Making a bootstrap see the offset charge of a circuit of four Josephson junctions on three islands

Superconducting islands 1, 2 and 3 and the ground, 0, are joined by the junctions 1–0 (area 0.5), 1–3, 2–3 and 3–0 (area 0.75). A junction of the default area, 1, has capacitance C and Josephson energy 1, in units of e²/2C. A further capacitance C joins each of 1–2 and 2–3. H = 4(n − g)ᵀc⁻¹(n − g) + V, where c is the capacitance matrix in units of C, nⱼ = −i ∂/∂φⱼ counts Cooper pairs, with no cut-off, the offset charges are g = (0.3, 0.75, 0.25), and
  V = −0.5 cos φ₁ − 0.75 cos φ₃ − cos(φ₁ − φ₃) − cos(φ₂ − φ₃).
Bound the ground energy E₀.

Bounds, including those on the charging energy, ε and the shift, are rounded outwards (lower ones down, upper ones up). Gaps and percentages come from the printed numbers.

Here c = [2.5, −1, −1; −1, 3, −2; −1, −2, 3.75], so the charging energy at g = 0 is (232n₁² + 368n₁n₂ + 320n₁n₃ + 268n₂² + 384n₂n₃ + 208n₃²)/59. With the offsets it is (23200n₁² + 36800n₁n₂ + 32000n₁n₃ + 26800n₂² + 38400n₂n₃ + 20800n₃² − 49520n₁ − 60840n₂ − 48800n₃ + 36343)/5900. With uⱼ = exp(iφⱼ), n − g has the same commutators as n, so squares alone can't prove more than the ground energy at g = 0. But charges are integers, which makes each of these products P nonnegative:
  n₁(n₁ − 1), n₂(n₂ − 1), n₃(n₃ − 1), (n₁ + n₂ − 1)(n₁ + n₂ − 2), (n₁ + n₃)(n₁ + n₃ − 1), (n₂ + n₃ − 1)(n₂ + n₃ − 2), (n₁ − n₃)(n₁ − n₃ − 1), (n₁ − n₂)(n₁ − n₂ + 1), (n₂ − n₃)(n₂ − n₃ − 1), (n₁ + n₂ + n₃ − 1)(n₁ + n₂ + n₃ − 2)

Subtracting
  0.1n₁(n₁ − 1) + 0.1n₂(n₂ − 1) + 1.4(n₁ + n₂ + n₃ − 1)(n₁ + n₂ + n₃ − 2)
leaves the charging energy (14350n₁² + 20280n₁n₂ + 15480n₁n₃ + 17950n₂² + 21880n₂n₃ + 12540n₃² − 24150n₁ − 35470n₂ − 24020n₃ + 19823)/5900, which is at least 0.2859 for all real n. Its offset can only raise the energy, so E₀ ≥ 0.2859 + min ε, where ε is the local energy of any exp F under (1435n₁² + 2028n₁n₂ + 1548n₁n₃ + 1795n₂² + 2188n₂n₃ + 1254n₃²)/590 + V. Take
  F = 0.18 cos φ₁ + 0.28 cos φ₃ + 0.33 cos(φ₁ − φ₃) + 0.38 cos(φ₂ − φ₃)
  ∂₁F = −0.18 sin φ₁ − 0.33 sin(φ₁ − φ₃)
  ∂₂F = −0.38 sin(φ₂ − φ₃)
  ∂₃F = −0.28 sin φ₃ + 0.33 sin(φ₁ − φ₃) + 0.38 sin(φ₂ − φ₃)
  ε = (−3933909 − 1621040 cos φ₁ − 340480 cos φ₂ − 2612868 cos φ₃ + 464940 cos 2φ₁ + 780192 cos(φ₁ + φ₃) − 5049592 cos(φ₁ − φ₃) − 1003200 cos(φ₁ − φ₂) − 5256400 cos(φ₂ − φ₃) + 983136 cos 2φ₃ + 785268 cos(2φ₁ − φ₃) + 328320 cos(φ₁ + φ₂ − φ₃) + 887040 cos(φ₁ − 2φ₃) − 328320 cos(φ₁ − φ₂ + φ₃) + 340480 cos(φ₂ − 2φ₃) + 1242549 cos(2φ₁ − 2φ₃) + 1003200 cos(φ₁ + φ₂ − 2φ₃) + 1243284 cos(2φ₂ − 2φ₃))/11800000
A sum of squares proves ε ≥ −1.29, so E₀ ≥ −1.0041. On the charge states (0, 0, 1), (0, 1, 0), (0, 1, 1), (1, 0, 0), (1, 1, −1), (1, 1, 0),
  H = [8343/5900, −0.5, 0, −0.5, 0, 0; −0.5, 2303/5900, −0.375, 0, −0.5, −0.25; 0, −0.375, 12703/5900, 0, 0, −0.5; −0.5, 0, 0, 10023/5900, −0.5, 0; 0, −0.5, 0, −0.5, 11983/5900, −0.375; 0, −0.25, −0.5, 0, −0.375, 12783/5900],
and the vector (0.4, 1, 0.21, 0.2, 0.32, 0.21) gives E₀ ≤ −0.09.

Level L imposes ⟨O†O⟩ ≥ 0 on products of up to L of V's exponentials, or up to L − 1 and one charge, and ⟨O†PO⟩ ≥ 0 on products of up to L − 1. The duals are checked exactly. The gap is the distance to the best upper bound, relative to the shift E₀(g) − E₀(0) ≈ 0.281.

L | free moments | lower bound without P | with P | gap | seconds
1 | 38 | −1.02 | −0.87 | 1.7 | 0.06
2 | 340 | −0.6943 | −0.4272 | 0.13 | 8

A trial state with all |nⱼ| ≤ 9 gives E₀ ≤ −0.390. At g = 0, the last bound without P and a similar trial state put E₀(0) in [−0.6943, −0.6716], so the shift lies in [0.2444, 0.3043]. At level 2 the heaviest term with P is about 1.4 O†PO, with P = (n₁ + n₂ + n₃ − 1)(n₁ + n₂ + n₃ − 2) and O ≈ 1 − 0.1u₃⁻¹ + 0.1u₁u₃⁻¹, rounded to tenths and without any smaller terms.

kept at level 2 (selected cases) | lower bound | part of the full gain
no P | −0.6943 | 0%
only ⟨P⟩ ≥ 0 | −0.5492 | 54.3%
only single islands' P | −0.5999 | 35.3%
only P = n₁(n₁ − 1) | −0.6253 | 25.8%
only P = n₂(n₂ − 1) | −0.6608 | 12.5%
only P = n₃(n₃ − 1) | −0.6818 | 4.7%
only P = (n₁ + n₂ − 1)(n₁ + n₂ − 2) | −0.6943 | 0%
only P = (n₁ + n₃)(n₁ + n₃ − 1) | −0.6495 | 16.8%
only P = (n₂ + n₃ − 1)(n₂ + n₃ − 2) | −0.6943 | 0%
only P = (n₁ + n₂ + n₃ − 1)(n₁ + n₂ + n₃ − 2) | −0.4775 | 81.2%
everything | −0.4272 | 100%

The last optimum without P has ⟨n⟩ = g, and its least ⟨P⟩ is ⟨(n₁ + n₂ + n₃ − 1)(n₁ + n₂ + n₃ − 2)⟩ = −0.16, which no integer charge allows.

As the first offset varies, with the products P shifted to follow it:

g₁ | E₀, from level 2 and a trial state
0 | [−0.661, −0.631]
0.2 | [−0.556, −0.522]
0.4 | [−0.278, −0.241]
0.6 | [−0.260, −0.224]
0.8 | [−0.540, −0.505]